Seven quantum particles joined as a network of 9 bonds: bounds from springs

Seven distinguishable particles of mass 1, except that number 7 has mass 4, move in the two-dimensional continuum at zero total momentum. They are bonded along 12, 16, 17, 23, 34, 37, 45, 56, 57, and H = Σpᵢ²/2mᵢ + Σ_bonds v(r), with ħ = 1. Bound the ground-state energy E for v = ln r and v = r³.

Bounds are rounded outwards (lower ones down, upper ones up), and the constants in their formulas in the safe direction. Percentages come from the printed numbers.

If the kinetic energy is at least Σap², with each p conjugate to its bond, then E is at least the sum of the lowest levels e(a) of ap² + v. The naive split divides each particle's 1/2m equally among its bonds. Any springs kr²/2 on the bonds give a split that wastes nothing: if their ground state has ⟨r²⟩ = D on a bond, then a = kD²/2 and p = Σₗ⟨rₗ·r⟩pₗ/⟨r²⟩ (optimized Hall–Post). In the tables D, a and e are rounded down in turn, and sums count each bond of a row. For k = 1 the normal modes' z = ω² solve (4z² − 23z + 20)(z² − 5z + 5)² = 0, and are 1.07, 1.38, 1.38, 3.62, 3.62, 4.68, so Σω = ΣD ≈ 9.35.
bonds | naive a | D | a
12, 16, 23, 34, 45, 56 | 1/6 + 1/4 = 5/12 | 1.14579 | 0.65641
17, 37, 57 | 1/6 + 1/24 = 5/24 | 0.82593 | 0.34108

For v = ln r, scaling gives e(a) ≥ 0.526508 + (ln a)/2. The best springs obey k ∝ 1/D, solved by iteration (0.06 s) and rounded.
bond | naive e | e at k = 1 | tuned k | D | a | e
12 (×6) | 0.0887 | 0.3160 | 0.63 | 1.4005 | 0.6178 | 0.2857
17 (×3) | −0.2578 | −0.0114 | 1 | 0.8867 | 0.3931 | 0.0596
Summing over bonds gives E ≥ −0.2412 (naive), 1.8618 (k = 1) and 1.8930 (tuned k). Parabolas α + 1.28 kr²/2 that touch v lie above it, so envelope theory gives Σα + Σω ≤ −4.2247 + 7.9543 × √1.28, and E ≤ 4.7746. A Gaussian with variances sD has ⟨H⟩ ≤ 1.9886/s + 4.5 ln s + 1.3520, so E ≤ 2.1771 at s = 0.442. Write it as exp(−ρ²/4s). Any function of this hyperradius ρ sees at most −0.66287∇² + 9 ln ρ − 9.4446 in 12 dimensions, the operator that reproduces those terms, so E ≤ 2.1161.
Thus 1.8930 ≤ E ≤ 2.1161. Relative to ⟨T⟩ = 4.5, the three splits fall short by 52%, 5.7% and 5.0%, and the envelope misses by 59%. Tuning the springs closes 12% of the gap left at k = 1.

For v = r³, scaling gives e(a) ≥ 2.18746 a^(3/5). The best springs obey k ∝ √D, solved by iteration (0.06 s) and rounded.
bond | naive e | e at k = 1 | tuned k | D | a | e
12 (×6) | 1.293 | 1.69920 | 1 | 1.15495 | 0.66695 | 1.71552
17 (×3) | 0.853 | 1.14723 | 0.87 | 0.86516 | 0.32559 | 1.11568
Summing over bonds gives E ≥ 10.317 (naive), 13.63689 (k = 1) and 13.64016 (tuned k). Parabolas α + 2.55 kr²/2 that touch v lie below it, so envelope theory gives Σα + Σω ≥ −2.449 + 9.187 × √2.55, and E ≥ 12.221. A Gaussian with variances sD has ⟨H⟩ ≤ 2.2970/s + 37.079 s^(3/2), so E ≤ 13.698 at s = 0.279. Functions of its hyperradius see at most −0.76567∇² + 0.84069 ρ³ in 12 dimensions, so E ≤ 13.681.
Thus 13.64016 ≤ E ≤ 13.681. Relative to the best upper bound, the three splits fall short by 25%, 0.32% and 0.30%, and the envelope misses by 11%. Tuning the springs closes 7% of the gap left at k = 1.